Lower bounds from spin-reflection positivity for a C₁₂H₁₂ non-Kekulé diradical with one square in the Pariser–Parr–Pople model

The molecule is C₁₂H₁₂, with the SMILES [CH2]C(=C)C1=CC(C([CH2])=CC=C)=C1. Its 12 carbons, numbered in that order, have one π orbital each, and the 12 bonds are 1–2–3, 4–5–6–7–8, 9–10–11, 2–4, 4–12, 6–12 and 7–9. The Hamiltonian is H = −t Σ hᵢⱼ + U Σ nᵢ↑nᵢ↓ + Σ Vᵢⱼ(nᵢ − 1)(nⱼ − 1), where hᵢⱼ = Σσ (c†ᵢσ cⱼσ + h.c.) hops along a bond. Here t = 2.4 eV and U = 11.26 eV. The geometry is idealized as flat, with bonds of 1.4 Å, regular rings, radial bonds from the rings and 120° angles in the chains; 1–2–4–5, 5–6–7–9, 6–7–9–10 and 7–9–10–11 are trans. The last sum has each pair of atoms once. At r Å apart, Vᵢⱼ is Ohno's form U/√(1 + (Ur/14.4)²) rounded to 0.01 eV, which at the shortest distances gives 7.59 eV at 1.40 Å, 6.11 eV at 1.98 Å and 5.25 eV at 2.425 Å.

E(M) is the lowest energy of this finite lattice model with 12 π electrons and Sᶻ = M, that is, with total spin at least M. We certify these energies and the spin gap.

Bounds are rounded outwards (lower ones down, upper ones up), unless marked ≈. Differences and percentages come from the printed numbers.

Atoms 1, 3, 4, 6, 8, 9 and 11 form one sublattice, against five in the other, and we start from half the difference, M = 1. Exchange particles and holes for the down spins, with a sign on one sublattice. A state becomes a 792×792 matrix W, indexed by the occupations a of seven up electrons and b of seven down holes. H acts as L(W) = TW + WT + D∘W, where T is the spinless hopping, ∘ multiplies entries, and D(a, b) = ½Σᵢⱼ Vᵢⱼ(aᵢ − bᵢ)(aⱼ − bⱼ) with Vᵢᵢ = 11.26 eV. Moving one electron from atom 1 to 2 costs D = 11.26 − 7.59 = 3.67 eV. The matrix V has no eigenvalue below 1.68 eV, so the cross term −a·Vb is minus a Gram matrix.

Replacing a Hermitian W by |W| can't raise that term and changes no other, so some lowest state has W₀ ⪰ 0 (Lieb). If W ≻ 0 and L(W) ⪰ eW, then E(1) tr(W₀W) = tr(W₀L(W)) ≥ e tr(W₀W). This matrix form of Barta's bound needs only 792×792 factorizations for 627,264 amplitudes. The Hückel levels are ±5.689, ±4.414, ±3.394, ±2.400 and 0 (four times) eV. W = 1 has L(W) = 2T, so the lowest seven give e ≈ 2×(−15.897) = −31.794 eV. The best determinant found gives −21.94116 eV and a converged Lanczos vector −22.93847 eV. Errors below are measured from the latter, as shares of the correlation energy between the two, 0.99731 eV.

The matrix exp(−βT) is a projected spin-density-wave state, and multiplying its entries by exp(−gD), a Jastrow factor, keeps it positive (β and g are in 1/eV). With tr W² = 1 and δ = 10⁻⁷ added to the diagonal, the largest e and the Rayleigh quotient bracket E(1) (a dash is below −100):

β | g = 0 | g = 0.02 | g = 0.05 | g = 0.07 | g = 0.1
0.3 | [−36, −21.1] | [−25.8, −20.9] | [−24.6, −20.3] | [−24.9, −19.8] | [−25.4, −18.9]
0.5 | [–, −21.96] | [−72, −22.23] | [−27.1, −22.35] | [−24.0, −22.24] | [−24.4, −21.8]
0.7 | [–, −21.6] | [–, −22.15] | [−39, −22.59] | [−26.6, −22.68] | [−24.7, −22.54]
1.5 | [–, −20.8] | [–, −21.5] | [−64, −22.30] | [−46, −22.58] | [−36, −22.70]
3 | [–, −20.7] | [–, −21.4] | [−79, −22.23] | [−69, −22.52] | [−71, −22.67]
10 | [–, −20.7] | [–, −21.4] | [–, −22.22] | [–, −22.52] | [–, −22.67]

The best lower bound here, at β = 0.5 and g = 0.07, errs by 106%, and the best upper bound, at β = 1.5 and g = 0.1, by 24%. The latter state's own lower bound is worse than that of W = 1. Lanczos vectors grown from W = 1 needn't be positive, so δ is tuned for their lower bounds.

steps | least eigenvalue of W | δ | E(1) ≥ | error | E(1) ≤ | error
4 | −0.02 | 0.03 | −26.04 | 311% | −19.139 | 381%
8 | −0.01 | 0.03 | −24.58 | 165% | −22.624 | 32%
12 | −0.002 | 0.03 | −25.24 | 231% | −22.861 | 7.8%
16 | −0.005 | 0.1 | −26.77 | 384% | −22.882 | 5.7%
24 | −8×10⁻⁴ | 0.01 | −25.12 | 219% | −22.926 | 1.3%
32 | −0.001 | 0.03 | −26.47 | 354% | −22.9359 | 0.26%
48 | −2×10⁻⁵ | 10⁻⁴ | −23.62 | 68% | −22.93846 | 0.0010%

After 155 Lanczos steps, W's eigenvalues begin 0.799, 0.379, 0.211, 0.197 and 0.149, and eight of the 792 are below 10⁻⁷. With δ = 10⁻⁹ it proves −22.93848 ≤ E(1) ≤ −22.93847 eV, in 13 s. Other sectors go the same way.

M | size of W | free electrons | E(M) ≥ | E(M) ≤ | E(M) − E(M − 1)
0 | 924 | −31.794 | −22.9385 | −22.9384 | –
1 | 792 | −31.794 | −22.9385 | −22.9384 | [−0.0001, 0.0001]
2 | 495 | −31.794 | −22.6790 | −22.6789 | [0.2594, 0.2596]
3 | 220 | −26.994 | −19.0205 | −19.0204 | [3.6584, 3.6586]
4 | 66 | −20.206 | −14.0985 | −14.0984 | [4.9219, 4.9221]
5 | 12 | −11.378 | −7.9327 | −7.9326 | [6.1657, 6.1659]
6 | 1 | 0.000 | 0.0000 | 0.0000 | [7.9326, 7.9327]

So E(1) belongs to a triplet, no state lies more than 0.0001 eV below it, and the lowest state of higher spin is 0.2594 to 0.2596 eV above it, against 0.000 eV for free electrons.